Quenched free energy of a disordered antiferromagnetic Ising chain in a field

Ising spins ± sit on an infinite chain. A step adds a spin, with weight x if it differs from the last one, times u if it is +. Steps are independently of type A with x = 3 or B with x = 4, equally likely, and u = 2 throughout. Bound γ = lim ⟨ln Z⟩/N = −βf per step.

Bounds are rounded outwards (lower ones down, upper ones up), as are the least and greatest ratios below. Gaps come from the printed numbers.

The state is the last spin, + or −. From the old state (row) to the new (column), the transfer matrices are A = [2 3; 6 1] and B = [2 4; 8 1].

By Jensen, averaging Z itself bounds γ from above: (1/2)A + (1/2)B = [4 7; 14 2]/2 has the characteristic polynomial 2λ² − 6λ − 45 and top eigenvalue (3 + 3√11)/2 ≈ 6.4749, so γ ≤ 1.8680. Multiplying each type's matrix by some c > 0 only adds ⟨ln c⟩ to γ, but can improve this annealed bound (Morita). Annealing shifts the types' frequencies to 0.446 and 0.554, and c = (5, 4) counters that. It gives [18 31; 62 9]/2, with eigenvalue (27 + √7769)/4 ≈ 28.7855, and subtracting (1/2) ln 5 + (1/2) ln 4 leaves γ ≤ 1.8621. Such weights on runs of 2, 3 and 4 steps give 1.8620020, 1.8620020 and 1.8620020. From below, ln Z is convex in the entries' logarithms, so each entry may be replaced by its geometric mean: [2 3.4641; 6.9282 1] has eigenvalue 6.4244, and γ ≥ 1.8601.

End the product of matrices with the column e = (3, 4), which doesn't change γ. A step M after the k steps W multiplies Z by a weighted mean of the ratios of WMe's components to We's, whatever came earlier. So the mean logarithms of the least and greatest ratio bound γ.
k = 0: Ae = (18, 22): 11/2 to 6; Be = (22, 28): 7 to 22/3. So (1/2) ln(11/2) + (1/2) ln 7 ≤ γ ≤ (1/2) ln 6 + (1/2) ln(22/3), or 1.825 ≤ γ ≤ 1.893.
k = 1: AAe = (102, 130): 17/3 to 65/11; ABe = (128, 160): 64/9 to 80/11; BAe = (124, 166): 62/11 to 83/14; BBe = (156, 204): 78/11 to 51/7. So (1/4) ln(17/3) + (1/4) ln(64/9) + (1/4) ln(62/11) + (1/4) ln(78/11) ≤ γ ≤ (1/4) ln(65/11) + (1/4) ln(80/11) + (1/4) ln(83/14) + (1/4) ln(51/7), or 1.846 ≤ γ ≤ 1.882.
k = 2: AAAe = (594, 742): 371/65 to 99/17; AABe = (736, 928): 464/65 to 368/51; ABAe = (746, 910): 91/16 to 373/64; ABBe = (924, 1140): 57/8 to 231/32; BAAe = (724, 946): 473/83 to 181/31; BABe = (896, 1184): 592/83 to 224/31; BBAe = (912, 1158): 193/34 to 76/13; BBBe = (1128, 1452): 121/17 to 94/13. So 1.851 ≤ γ ≤ 1.871.
k = 3: AAAAe = (3414, 4306): 569/99 to 5.804; AAABe = (4256, 5344): 7.164 to 7.203; AABAe = (4222, 5386): 5.736 to 5.804; AABBe = (5268, 6684): 7.157 to 7.203; ABAAe = (4286, 5290): 5.745 to 529/91; ABABe = (5344, 6560): 7.163 to 656/91; ABBAe = (5298, 6630): 883/154 to 221/38; ABBBe = (6612, 8220): 551/77 to 137/19; BAAAe = (4156, 5494): 5.740 to 5.808; BAABe = (5184, 6816): 7.160 to 7.206; BABAe = (5132, 6878): 5.727 to 5.810; BABBe = (6408, 8532): 801/112 to 7.207; BBAAe = (5232, 6738): 109/19 to 5.819; BBABe = (6528, 8352): 136/19 to 7.213; BBBAe = (6456, 8454): 269/47 to 5.823; BBBBe = (8064, 10476): 336/47 to 873/121. The unrounded ratios give 1.857 ≤ γ ≤ 1.868.

Gaps are relative to the plain annealed bound's excess over the last row's midpoint, 0.0060.
k | sequences | γ ≥ | γ ≤ | gap | time
3 | 16 | 1.857 | 1.868 | 183% | <0.01 s
4 | 32 | 1.8590 | 1.8644 | 90% | <0.01 s
5 | 64 | 1.8607 | 1.8636 | 48% | <0.01 s
6 | 128 | 1.8611 | 1.8627 | 27% | <0.01 s
7 | 256 | 1.86164 | 1.86245 | 14% | <0.01 s
8 | 512 | 1.86176 | 1.86220 | 7.3% | <0.01 s
10 | 2,048 | 1.86193 | 1.86206 | 2.2% | 0.01 s
12 | 8,192 | 1.861983 | 1.862018 | 0.58% | 0.04 s
14 | 32,768 | 1.8619966 | 1.8620062 | 0.16% | 0.2 s
16 | 131,072 | 1.8620004 | 1.8620032 | 0.047% | 0.7 s
18 | 524,288 | 1.86200148 | 1.86200225 | 0.013% | 3 s

The periodic chain AB = [28 11; 20 25] grows at 1.8617 per step, below γ. Long pure stretches, with eigenvalues (3 + √73)/2 and (3 + √129)/2, give 1.8621, above γ.